The magnetization curve of the spin-1 XXZ asymmetric sawtooth chain with single-ion anisotropy

Each cell n ∈ ℤ has spins aₙ and bₙ of length 1 (ħ = 1), and

H = H₀ − h Sᶻ_total, with H₀ = Σₙ [aˣₙbˣₙ + aʸₙbʸₙ + 0.5 aᶻₙbᶻₙ + 2 (bˣₙaˣₙ₊₁ + bʸₙaʸₙ₊₁) + bᶻₙaᶻₙ₊₁ + 0.25 (aˣₙaˣₙ₊₁ + aʸₙaʸₙ₊₁) + 0.125 aᶻₙaᶻₙ₊₁ − 0.25 [(aᶻₙ)² + (bᶻₙ)²]].

Bound M, the ground state's Sᶻ per cell, for h ≥ 0.

Bounds on energies, M and h are rounded outwards (lower ones down, upper ones up). Widths come from the printed bounds.

Let e(h) be the ground-state energy per cell. At h = 2.4, the translates of

K = aˣ₁bˣ₁ + aʸ₁bʸ₁ + 0.5 aᶻ₁bᶻ₁ + 2 (bˣ₁aˣ₂ + bʸ₁aʸ₂) + bᶻ₁aᶻ₂ + 0.25 (aˣ₁aˣ₂ + aʸ₁aʸ₂) + 0.125 aᶻ₁aᶻ₂ − 0.5 (aᶻ₁)² + 0.25 (aᶻ₂)² − 0.25 (bᶻ₁)² − 0.5 aᶻ₁ − 1.9 aᶻ₂ − 2.4 bᶻ₁

add up to H. The lowest sectors of K begin at −3.708 for total Sᶻ = −1 (6 states), −4.912 for 0 (7), −5.068 for 1 (6) and −5.003 for 2 (3). So e(2.4) ≥ −5.068.

Below, L ≤ e comes in the same way from clusters of up to seven spins, with optimized weights. These are separate certificates, which are not printed, and L(2.4) = −4.864 improves on the bound from K. A matrix-product state with ⟨H₀⟩ ≤ ε and magnetization m (both rounded safely) gives e ≤ U = ε − hm, rounded up. Reversing all spins shows that M ≥ 0 for h > 0. A ground state at h is a trial state at h′, so (h′ − h)M ≤ U(h) − L(h′), and the best h′ on each side gives the last column. A cluster certificate proves M = 2 for h > 4.128.

h | ε | m | U | L | proved M
0 | −3.9155 | 0 | −3.9155 | −3.949 | within ±0.14
0.4 | −3.8902 | 0.0856 | −3.9244 | −3.97 | 0 to 0.27
0.8 | −3.8148 | 0.2113 | −3.9838 | −4.031 | 0.04 to 0.39
1.2 | −3.6751 | 0.3503 | −4.0954 | −4.137 | 0.16 to 0.54
1.6 | −3.4467 | 0.5129 | −4.2673 | −4.31 | 0.32 to 0.70
2 | −3.1112 | 0.6988 | −4.5088 | −4.546 | 0.49 to 0.89
2.4 | −2.6411 | 0.9119 | −4.8296 | −4.864 | 0.70 to 1.07
2.8 | −2.2993 | 1.045 | −5.2253 | −5.256 | 0.90 to 1.24
3.2 | −1.5899 | 1.2821 | −5.6926 | −5.719 | 1.09 to 1.46
3.6 | −0.859 | 1.4971 | −6.2485 | −6.273 | 1.32 to 1.66
4 | 0.1401 | 1.7589 | −6.8955 | −6.912 | 1.55 to 1.95
4.4 | 1.125 | 2 | −7.675 | −7.675 | 2

The trial magnetization rises at every step of this grid until it saturates.

At h = 2, the rows 1.6 and 2.4 give (−4.31 + 4.5088)/0.4 ≤ M ≤ (−4.5088 + 4.864)/0.4. That interval depends on the cluster (a run of sites in the order a₁, b₁, a₂, …) as follows. The row a₁b₁a₂ beats the −5.068 of K on the same cluster, because K has simple weights in place of the optimal ones.

best of up to three clusters of each length, by the sum of both L | L(1.6) | L(2.4) | M(2) | width, as a part of saturation | time
a₁b₁a₂ | −4.606 | −5.064 | 0 to 1.39 | 70% | 0.08 s
b₁…a₃ | −4.391 | −4.932 | 0.29 to 1.06 | 39% | 0.1 s
b₁…b₃ | −4.341 | −4.891 | 0.41 to 0.96 | 28% | 0.5 s
b₁…a₄ | −4.315 | −4.874 | 0.48 to 0.92 | 22% | 1 s
first table (up to 7 spins) | −4.31 | −4.864 | 0.49 to 0.89 | 20% | 6 s

The rounded table can't prove an exactly flat plateau, but it limits how wide one can be. A state of magnetization M has ⟨H₀⟩ ≥ L + hM for every row of the first table. To be a ground state it must lie at or below every trial energy, which is possible only between the fields listed here for chosen values of M.

M | ⟨H₀⟩ ≥ | lowest h | highest h
0 | −3.949 | 0 | (−3.8148 + 3.949)/0.2113 ≤ 0.64
1 | −2.456 | (−2.456 + 3.1112)/(1 − 0.6988) ≥ 2.17 | (−1.5899 + 2.456)/(1.2821 − 1) ≤ 3.08